Building a superpotential for the Gaussian-screened Coulomb potential, one function at a time

In the continuum in three dimensions, H = −½∇² + V(r) in atomic units, with V(r) = −e^(−0.1r²)/r. Bound the lowest level E with ℓ = 0 by factorizing H. Errors are relative to the binding energy.

Bounds are rounded outwards (lower ones down, upper ones up). Errors come from the printed numbers, unless stated otherwise.

For ℓ = 0 and any φ(r), let A = d/dr − 1/r + φ. On reduced radial functions H = ½A†A + L, where L = V + ½(φ′ + 2φ/r − φ²), so E ≥ inf L (Barta), as A†A ≥ 0. If the solution of Au = 0 has a finite norm and energy, it gives the upper bound ⟨L⟩. Maximizing inf L is a convex problem. Of 27 candidate terms, each step adds the one that does best and can be rounded and proved in interval arithmetic, with near ties going to the shorter formula. A few of the others, picked by rank, are compared with it, using unrounded and uncertified optima. The tables give each step's bounds, L at a few radii, and the time to round and prove the lower bound. Errors are measured from the middle of the node count's interval.

1. Alone, a constant leaves an error of 31%. Using 1/(5 + r) instead would make it about the same, and using e^(−0.2r) instead would make it 1.1 times as large. With φ = 1, L = 1/r − 0.5 − e^(−0.1r²)/r ≥ −0.5, tightest at r = 0 and ∞. Here u = r exp(−r).
2. Adding 1/(5 + r) removes 66% of the error. That gain would be 97% as large with e^(−0.2r), 30% with 1/r and under 1% with r e^(−r). With φ = 0.91 + 0.9/(5 + r), L = 0.91/r − 0.41405 + 0.9/(r(5 + r)) − 0.819/(5 + r) − 0.855/(5 + r)² − e^(−0.1r²)/r ≥ −0.422, tightest at r ≈ 0.84. Here u = r (5 + r)^(−0.9) exp(−0.91r).
3. Adding r e^(−0.2r) removes 97% of the error. That gain would be 94% as large with r/√(4 + r²), 80% with r/(25 + r²) and under 1% with 1/r. With φ = 0.24 + 3.8/(5 + r) + 0.236r e^(−0.2r), L = 0.24/r − 0.0288 + 0.354e^(−0.2r) − 0.08024r e^(−0.2r) + 3.8/(r(5 + r)) − 0.912/(5 + r) − 0.027848r²e^(−0.4r) − 0.8968r e^(−0.2r)/(5 + r) − 9.12/(5 + r)² − e^(−0.1r²)/r ≥ −0.3827, tightest at r ≈ 1.1.
4. Adding e^(−r) removes 91% of the error. That gain would be 99.8% as large with r/(25 + r²). The constant drops out. With φ = 4.864/(5 + r) + 0.29949r e^(−0.2r) + 0.02752e^(−r), φ′ = −4.864/(5 + r)² + 0.059898(5 − r)e^(−0.2r) − 0.02752e^(−r) and L ≥ −0.38157, tightest at r ≈ 0.35, 1.2 and 2.9.

A validated node count gives −0.381459117 < E < −0.381459116.
step | lower | error | upper | error | L(0.2) | L(0.62) | L(1.2) | L(2.2) | L(4) | time
1 | −0.5 | 31% | −0.3782 | 0.85% | −0.480 | −0.439 | −0.388 | −0.326 | −0.300 | 6 ms
2 | −0.422 | 11% | −0.3803 | 0.30% | −0.168 | −0.413 | −0.411 | −0.354 | −0.314 | 40 ms
3 | −0.3827 | 0.33% | −0.38145829 | 0.00022% | −0.3771 | −0.3812 | −0.3826 | −0.3806 | −0.3818 | 70 ms
4 | −0.38157 | 0.029% | −0.3814562 | 0.00076% | −0.38139 | −0.38152 | −0.38156 | −0.38148 | −0.37985 | 0.1 s

Refitting without one term multiplies the final unrounded error by 1200 (1/(5 + r)), 390 (r e^(−0.2r)) and 20 (e^(−r)). At step 4 the dual optimum (uncertified), the lowest-energy distribution that these terms can't rule out, puts probabilities 0.1651, 0.6552 and 0.1797 at r ≈ 0.3464, 1.224 and 2.915. Its ⟨r⟩ ≈ 1.38 and ⟨V⟩ ≈ −0.958 compare with the true 1.38 and −0.958.